Proving the ground-state spin of a square of two-orbital ions with five electrons as the hopping varies

The cluster has eight orbitals and five electrons, with model parameters in eV:
- ions A, B, C and D: orbitals a and b at ε = 0; U = 2.5, J = 0.5
Each atom has Σ εᵢnᵢ + U Σ nᵢ↑nᵢ↓, plus Kanamori's (U − 5J/2)nᵢnⱼ − 2J Sᵢ·Sⱼ + J(c†ᵢ↑c†ᵢ↓cⱼ↓cⱼ↑ + h.c.) for each pair of its orbitals. The hopping −t Σσ (c†ᵢσ cⱼσ + h.c.) has t = 0.6 for A(a)–B(a), B(a)–C(a), C(a)–D(a) and A(a)–D(a); t = 0.15 for A(b)–B(b), B(b)–C(b), C(b)–D(b) and A(b)–D(b).

Let H(λ) be this Hamiltonian with every hopping multiplied by λ. E(S) is the finite model's lowest energy with five electrons and total spin S. Which spin is lowest at each point of 0.2 ≤ λ ≤ 1.2?

Lower bounds are rounded down (after a tiny safety margin that can shift even round values), intervals where the spin is proved are rounded inwards, and those that contain a crossing outwards. Percentages come from the printed intervals.

Values on a grid prove nothing in between, but each E is a minimum of functions linear in λ, and so is concave. It therefore lies above the chord through any two lower bounds, between their points, and below the straight line ⟨H(λ)⟩ of any one trial state, whose slope is that state's hopping energy per unit λ. The lower bounds below come from verified Cholesky factorizations (the numbers of multiplets are 1008 for S = 1/2, 504 for S = 3/2 and 56 for S = 5/2; 4.2 s in all), and the lines from the lowest state at each point, rounded upwards.

λ | E(1/2) ≥ | line above E(1/2) | E(3/2) ≥ | line above E(3/2) | E(5/2) ≥ | line above E(5/2)
0.2 | 0.7951 | 1.0583 − 1.3156λ | 0.7784 | 1.0481 − 1.3479λ | 0.7599 | 1.0001 − 1.1999λ
0.3 | 0.6501 | 1.1229 − 1.5755λ | 0.6323 | 1.1029 − 1.568λ | 0.6399 | 1.0001 − 1.1999λ
0.4 | 0.4817 | 1.1955 − 1.7841λ | 0.4659 | 1.1675 − 1.7536λ | 0.5199 | 1.0001 − 1.1999λ
0.5 | 0.2948 | 1.2683 − 1.9468λ | 0.2828 | 1.2348 − 1.9038λ | 0.3999 | 1.0001 − 1.1999λ
0.6 | 0.0935 | 1.3382 − 2.0742λ | 0.0862 | 1.3007 − 2.024λ | 0.2799 | 1.0001 − 1.1999λ
0.7 | −0.1192 | 1.404 − 2.1757λ | −0.1212 | 1.3632 − 2.1204λ | 0.1599 | 1.0001 − 1.1999λ
0.75 | −0.2291 | 1.4353 − 2.219λ | −0.2283 | 1.3928 − 2.1613λ | 0.0999 | 1.0001 − 1.1999λ
0.8 | −0.3410 | 1.4657 − 2.2582λ | −0.3373 | 1.4215 − 2.1983λ | 0.0399 | 1.0001 − 1.1999λ
0.95 | −0.6874 | 1.5514 − 2.3565λ | −0.6742 | 1.501 − 2.2895λ | −0.1401 | 1.0001 − 1.1999λ
1.2 | −1.2924 | 1.679 − 2.476λ | −1.2608 | 1.6141 − 2.3956λ | −0.4556 | 1.218 − 1.3945λ

The lines above E(1/2) from λ = 0.95 and 1.2 meet at λ ≈ 1.06778, at a height of −0.9648. The nearest rival chord, under E(3/2), is at −0.9506 there and clears both ends too, so S = 1/2 on that whole interval. Between λ = 0.2 and 0.3, the chord under E(3/2) minus the line 1.0001 − 1.1999λ above E(5/2) goes from 0.01828 to −0.00783, which gives S = 5/2 from 0.2 up to 0.270. Between λ = 0.3 and 0.2, the chord under E(5/2) minus the line 1.1029 − 1.568λ above E(3/2) goes from 0.0074 to −0.0294, which gives S = 3/2 from 0.3 down to 0.280. The points were chosen one at a time, each near the middle of a long stretch that was still open. Using every interval's chords and the lines from its two ends, they decide this much:

point added | proved | share of the range left open
0.2 and 1.2 | S = 5/2 on (0.2, 0.22); S = 1/2 on (1.13, 1.2) | 91%
0.5 | S = 5/2 on (0.2, 0.24); S = 3/2 on (0.45, 0.53); S = 1/2 on (1.09, 1.2) | 77%
0.8 | S = 5/2 on (0.2, 0.24); S = 3/2 on (0.45, 0.55); S = 1/2 on (0.79, 0.87) and (1.02, 1.2) | 60%
0.7 | S = 5/2 on (0.2, 0.24); S = 3/2 on (0.45, 0.57) and (0.67, 0.71); S = 1/2 on (0.77, 0.87) and (1.02, 1.2) | 52%
0.3 | S = 5/2 on (0.2, 0.27); S = 3/2 on (0.28, 0.38), (0.41, 0.57) and (0.67, 0.71); S = 1/2 on (0.77, 0.87) and (1.02, 1.2) | 35%
0.95 | S = 5/2 on (0.2, 0.27); S = 3/2 on (0.28, 0.38), (0.41, 0.57) and (0.67, 0.71); S = 1/2 on (0.77, 1.2) | 20%
0.6 | S = 5/2 on (0.2, 0.27); S = 3/2 on (0.28, 0.384) and (0.407, 0.719); S = 1/2 on (0.764, 1.2) | 7.8%
0.75 | S = 5/2 on (0.2, 0.27); S = 3/2 on (0.28, 0.384) and (0.407, 0.724); S = 1/2 on (0.742, 1.2) | 5.1%
0.4 | S = 5/2 on (0.2, 0.27); S = 3/2 on (0.28, 0.724); S = 1/2 on (0.742, 1.2) | 2.8%

The sextet and the quartet cross somewhere in 0.270 ≤ λ ≤ 0.280. At λ = 0.3 their lines' slopes are −1.1999 and −1.568, so raising λ favours the quartet. The quartet and the doublet cross somewhere in 0.724 ≤ λ ≤ 0.742. At λ = 0.75 their lines' slopes are −2.1613 and −2.219, so raising λ favours the doublet.